Delsarte–Yudin and Cohn–Woo three-point bounds for 36 particles on the sphere S³ with the Riesz repulsion 1/r^(3/2)

N = 36 classical particles lie on the unit sphere in ℝ⁴, and r is the chord between two. The energy E sums 1/r^(3/2) over all 630 pairs, and E₀ is its minimum.

Bounds are rounded outwards (lower ones down, upper ones up). The percentages that pairs and triples leave or close come from the printed bounds, and shares of the slack are rounded so that they add up.

With t = x·y = 1 − r²/2, a pair has f(t) = 1/(2 − 2t)^(3/4). The zonal polynomials of S³ are P₁ = t, P₂ = (4t² − 1)/3, P₃ = 2t³ − t, P₄ = (16t⁴ − 12t² + 1)/5, P₅ = (16t⁵ − 16t³ + 3t)/3, P₆ = (64t⁶ − 80t⁴ + 24t² − 1)/7, … By the addition theorem, each structure factor S_k = 1 + (1/18) Σ_pairs P_k(t) is a sum of squares. For h = Σ c_k P_k,
E = 648 c₀ − 18 h(1) + Σ_pairs (f − h) + 18 Σ_(k≥1) c_k S_k,
so E₀ ≥ 648 c₀ − 18 h(1) if h ≤ f and c₁, c₂, … ≥ 0.

Where should h touch f? The uniform moments are ⟨t^j⟩ = 0, 1/4, 0, 1/8, 0, 5/64, 0, … If S₁ to S_m vanished, a particle's 35 partners would have Σ t^j = 36⟨t^j⟩ − 1 = −1, 8, −1, 7/2, −1, 29/16, −1, … up to j = m. Rule m, the Gauss or Radau quadrature for these sums, puts w partners at each root t of a polynomial. As f's derivatives are nonnegative, its Hermite interpolant there is an h ≤ f. Each has c_k ≥ 0, and proves E₀ ≥ 18 Σ w f. The last column is the rule's own 1 + Σ w P_(m+1)(t), which no real configuration can make negative. All entries are calculated from the unrounded t and w.
m | polynomial | t (w) | f(t) | lower bound | S_(m+1)
1 | 35t + 1 | −1/35 (35) | 0.5822 | 366.7 | −11
2 | (t + 1)(34t − 7) | −1 (6.8), 7/34 (28.2) | 0.3536, 0.7068 | 402.0 | −11
3 | 31t² + 3t − 7 | −0.526 (16.77), 0.429 (18.23) | 0.4331, 0.9055 | 427.8 | −5.1
4 | (t + 1)(42t² − 8t − 7) | −1 (2.3), −0.324 (18.51), 0.514 (14.19) | 0.3536, 0.4817, 1.022 | 436.21 | −4.6
5 | 22t³ + 6t² − 9t − 1 | −0.742 (7.56), −0.107 (16.4), 0.575 (11.04) | 0.3922, 0.5511, 1.131 | 440.72 | −1.4
6 | (t + 1)(64t³ + 6t² − 24t − 1) | −1 (0.77), −0.641 (8.85), −0.041 (15.08), 0.589 (10.31) | 0.3536, 0.4101, 0.5768, 1.157 | 441.436 | 1.4
At m = 7, 24t⁴ + 40t³ − 3t² − 15t − 1 has a root outside (−1, 1). Rule 6 has S₈ = 5.8, S₉ = −1.1, S₁₀ = −0.60, S₁₁ = 0.66, S₁₂ = 1.6. Imposing S_k ≥ 0 up to k = 22 gives 441.577.

For an explicit h of degree 5, round the nodes to −0.7, −0.7, −0.1, −0.1, 0.6, 0.6 (doubled where h is tangent). Calculated unrounded and shown to 5 decimals, f's divided differences are
order 0: 0.39938, 0.39938, 0.55358, 0.55358, 1.18218, 1.18218
order 1: 0.1762, 0.257, 0.37744, 0.89799, 2.21658
order 2: 0.13467, 0.20074, 0.74364, 1.8837
order 3: 0.11012, 0.41761, 1.62866
order 4: 0.23653, 0.93157
order 5: 0.53465
h = 0.39938 + 0.1762(t + 0.7) + 0.13467(t + 0.7)² + 0.11012(t + 0.7)²(t + 0.1) + 0.23653(t + 0.7)²(t + 0.1)² + 0.53465(t + 0.7)²(t + 0.1)²(t − 0.6)
= 0.59369 + 0.42729t + 0.29401t² + 0.39234t³ + 0.77118t⁴ + 0.53465t⁵
= 0.76359 + 0.79054 P₁ + 0.6543 P₂ + 0.46349 P₃ + 0.24099 P₄ + 0.10025 P₅.
Here f − h = (t + 0.7)²(t + 0.1)²(t − 0.6)² f⁽⁶⁾(ξ)/720 ≥ 0, h(1) = 3.01316 and E₀ ≥ 440.5.

Could real particles follow rule 6? Call its shells A, B, C, D. The polynomials ℓ_a = Σ ℓ_ak P_k that are 1 on shell a and 0 on the others are −0.0143 − 0.2286 P₁ − 0.1286 P₂ − 0.9143 P₃, 0.3357 − 0.2701 P₁ + 1.2834 P₂ + 1.8892 P₃, 0.3152 − 0.4839 P₁ − 2.1804 P₂ − 1.3813 P₃, 0.3634 + 0.9826 P₁ + 1.0256 P₂ + 0.4064 P₃. Sums of their products would be uniform averages, so a pair in shell c, at t, would carry 36 Σ ℓ_ak ℓ_bk P_k(t)/n_k − ℓ_a(1)δ_bc − ℓ_b(1)δ_ac triangles with the other sides a and b, where n_k = 1, 4, 9, 16 counts harmonics. The table uses the unrounded t and ℓ, and takes each triangle on one of its sides.
ab on c | Gram determinant | count
AA on A | −4 | 0.294
AB on A | −2.692 | −0.74
AC on A | −1.085 | 0.853
AD on A | −0.169 | −0.635
BB on A | −1.643 | 1.958
BC on A | −0.466 | −2.689
BD on A | −0.003 | 10.318
CC on A | −0.007 | 16.192
CD on A | −0.299 | 0.721
DD on A | −1.385 | −0.099
BB on B | −0.758 | −0.51
BC on B | 0.143 | 3.715
BD on B | 0.316 | 4.47
CC on B | 0.584 | 6.792
CD on B | 0.272 | 4.805
DD on B | −0.547 | 0.13
CC on C | 0.995 | 4.832
CD on C | 0.652 | 4.432
DD on C | 0.277 | 3.018
DD on D | 0.369 | 4.786
The count is negative for AB on A, AD on A, BC on A, DD on A and BB on B. The count is positive, although a negative determinant forbids the triangle, for AA on A, AC on A, BB on A, BD on A, CC on A, CD on A and DD on B.

For three distinct particles x, y, z let u = x·y, v = x·z, p = y·z − uv and q = (1 − u²)(1 − v²). The zonal polynomials of the azimuths about x become Q₀ = 1, Q₁ = p, Q₂ = (3p² − q)/2, Q₃ = (5p³ − 3pq)/2, Q₄ = (35p⁴ − 30p²q + 3q²)/8, Q₅ = (63p⁵ − 70p³q + 15pq²)/8, … Averaged over triples, M_k[i, j] = 34⟨u^i v^j Q_k⟩ + ⟨u^(i+j) (1 − u²)^k⟩ is positive semidefinite, by the same addition theorem, and the Gram determinant requires q ≥ p². A semidefinite program adds this up to total degree D, and interval arithmetic verifies its bound.
D | moments | nearest shells t (w) with w > 0.06, uncertified | lower bound | seconds
12 | 101 | …, −0.67 (7.1), −0.42 (0.4), −0.26 (5.1), 0.02 (11.4), 0.59 (10) | 441.578 | 1.9
14 | 146 | …, −0.29 (4.4), −0.01 (11), 0.16 (1.4), 0.58 (6.1), 0.61 (3.9) | 441.655 | 3.2
16 | 203 | …, −0.2 (6.1), 0.05 (9.4), 0.37 (0.5), 0.6 (9.5), 0.69 (0.1) | 441.755 | 22

The best of 1000 numerical descents has, numerically, 9 kinds of site, with t from −0.987 to 0.676. Its verified energy gives 441.755 ≤ E₀ ≤ 442.215. Random positions average 543.7, so the correlation energy (the amount that the upper bound saves) is 101.5. Pairs alone leave 0.63% of the correlation energy. Triples close 0.2% of that at D = 12, 12.2% at D = 14 and 27.9% at D = 16, leaving 0.45%.

At D = 16 the gain over pairs (uncertified) falls to 94% without M₀, 24% without M₁, 50% without M₂, 39% without M₃, 92% without M₄ and 91% without M₅. It stays above 95% without q ≥ p². These tests don't cover the other constraints. S₁ to S₁₀ are 0, 0.00067, 0, 0.00095, 0, 0.045, 2.2, 3.4, 0.60, 0 in the relaxed optimum (where 0 means under 10⁻⁴) and 9.2×10⁻⁸, 0.00083, 0.0013, 0.0087, 0.026, 0.088, 2.6, 2.6, 0.56, 0.39 in the trial. On the trial, the certificate's slack comes from penalized triangles (47%), M₂ (9%), M₄ (8%), the S_k (8%), M₃ (7%), M₁ (7%), M₅ (6%) and smaller terms (8%). No pair's slack can exceed the gap, so interval bounds on it show that a ground state has every r ≥ 0.38.